Rydberg blockade on a 22-site patch of the maple-leaf lattice, at detuning Δ = 3

22 atoms sit on a triangular grid of spacing 1 (dots are empty):
   .   .   .   .   1
 .   .   2   3   4   5
   .   6   7   8   .
 .   9  10   .  11   .
   .  12  13  14   .
15  16  17  18   .   .
  19  20   .  21   .
 .   .  22   .   .   .
A radius of 1.3 blockades 38 pairs. No such pair may be doubly excited. In units of half the Rabi frequency, H = −Σ σˣᵢ − Δk on the allowed configurations, where k counts excited atoms and Δ = 3. Bound the lowest energy E₀.

Bounds, including those on Hψ/ψ, ⟨k⟩ and the cliques' levels, are rounded outwards (lower ones down, upper ones up). Widths come from the printed bounds.

Keeping the blockade only inside the cliques {1,4,5}, {2,3,7}, {6,9,10}, {8,11}, {12,13,17}, {14}, {15,16,19}, {18,21}, {20,22} enlarges the space, which can only lower the energy. Each clique is then a superatom whose drive grows as √size, with lowest level −(3 + √(9 + 4×3))/2 > −3.792, −(3 + √(9 + 4×2))/2 > −3.562 and −(3 + √(9 + 4×1))/2 > −3.303, so E₀ ≥ −5×3.792 − 3×3.562 − 3.303 = −32.949.

Off-diagonal elements are ≤ 0, so E₀ ≥ min Hψ/ψ for any ψ > 0 (Barta). The N(k) configurations with k excitations leave at most F(k) atoms free to be excited. Take ψ = 1.43ᵏ. Then Hψ/ψ (last column) is lowest for an excited set that leaves the most free:
k | N | such a set | its free atoms | F | −k/1.43 − 3k − 1.43F ≥
0 | 1 | {} | {1…22} | 22 | −31.46
1 | 22 | {21} | {1…17,19,20,22} | 20 | −32.3
2 | 193 | {21,22} | {1…17,19} | 18 | −33.14
3 | 876 | {1,21,22} | {2,3,6…17,19} | 15 | −32.55
4 | 2238 | {1,11,21,22} | {2,3,6,7,9,10,12,13,15,16,17,19} | 12 | −31.96
5 | 3283 | {14,15,17,21,22} | {1…10} | 10 | −32.8
6 | 2701 | {1,2,8,14,21,22} | {9,10,12,15,16,17,19} | 7 | −32.21
7 | 1146 | {1,2,8,9,14,21,22} | {15,16,17,19} | 4 | −31.62
8 | 202 | {1,2,8,9,14,17,21,22} | {15,19} | 2 | −32.46
9 | 8 | {1,2,8,9,14,15,17,21,22} | {} | 0 | −33.3
So this ψ gives E₀ ≥ −33.30. From above, ψ = 4.8ᵏ weights the rows by N×23.04ᵏ, mostly k = 6 (1.15%), k = 7 (11.27%), k = 8 (45.76%) and k = 9 (41.76%). The unrounded weights give ⟨k⟩ ≥ 8.279, so E₀ ≤ −(3 + 2/4.8)⟨k⟩ ≤ −28.28.

Now let ψ be any function of k. Barta gives E₀ ≥ −32.34 if every ratio r(k) = ψ(k+1)/ψ(k) has F(k)r(k) ≤ 32.34 − 3k − k/r(k−1). Rounding each down:
  r(0) = 32.34/22 → 1.47
  r(1) = (32.34 − 3 − 1/1.47)/20 → 1.432
  r(2) = (32.34 − 6 − 2/1.432)/18 → 1.385
  r(3) = (32.34 − 9 − 3/1.385)/15 → 1.411
  r(4) = (32.34 − 12 − 4/1.411)/12 → 1.458
  r(5) = (32.34 − 15 − 5/1.458)/10 → 1.391
  r(6) = (32.34 − 18 − 6/1.391)/7 → 1.432
  r(7) = (32.34 − 21 − 7/1.432)/4 → 1.612
  r(8) = (32.34 − 24 − 8/1.612)/2 → 1.688
and finally 32.34 − 27 − 9/1.688 ≈ 0.0082 ≥ 0. This is a tridiagonal eigenproblem with squared off-diagonals (k+1)F(k) = 22, 40, 54, 60, 60, 60, 49, 32, 18. Rayleigh's upper bound replaces F(k) by its mean (k+1)N(k+1)/N(k), giving 22, 2²×193/22 ≈ 35.1, 3²×876/193 ≈ 40.8, 4²×2238/876 ≈ 40.9, 5²×3283/2238 ≈ 36.7, 6²×2701/3283 ≈ 29.6, 7²×1146/2701 ≈ 20.8, 8²×202/1146 ≈ 11.3, 9²×8/202 ≈ 3.21.

Barta's and Rayleigh's bounds, each optimized separately, with parameters counted after symmetry and widths relative to the 3.522 that driving provably gains below −27:
  ψ(k), from the two tridiagonal eigenvalues (9 parameters): [−32.3364, −28.4918], 109%
  a factor per excited atom (21 parameters, 0.1 s): [−31.6038, −30.5210], 31%
  × a function of k (29 parameters, 0.3 s): [−31.0004, −30.5212], 14%
  × a factor per free atom (46 parameters, 3 s): [−30.5446, −30.5219], 0.64%
  × pair factors at distance 2 in the blockade graph (86 parameters, 28 s): [−30.5321, −30.5219], 0.29%
  eigenvector (all 10,670 configurations): [−30.5221, −30.5220]

Elsewhere ψ(k) gives [−4.93, −4.50] at Δ = −4, [−14.09, −11.33] at Δ = 0, [−25.20, −21.03] at Δ = 2 and [−180.90, −180.16] at Δ = 20. For large Δ the ends approach −9Δ − 18/Δ and −9Δ − 3.21/Δ.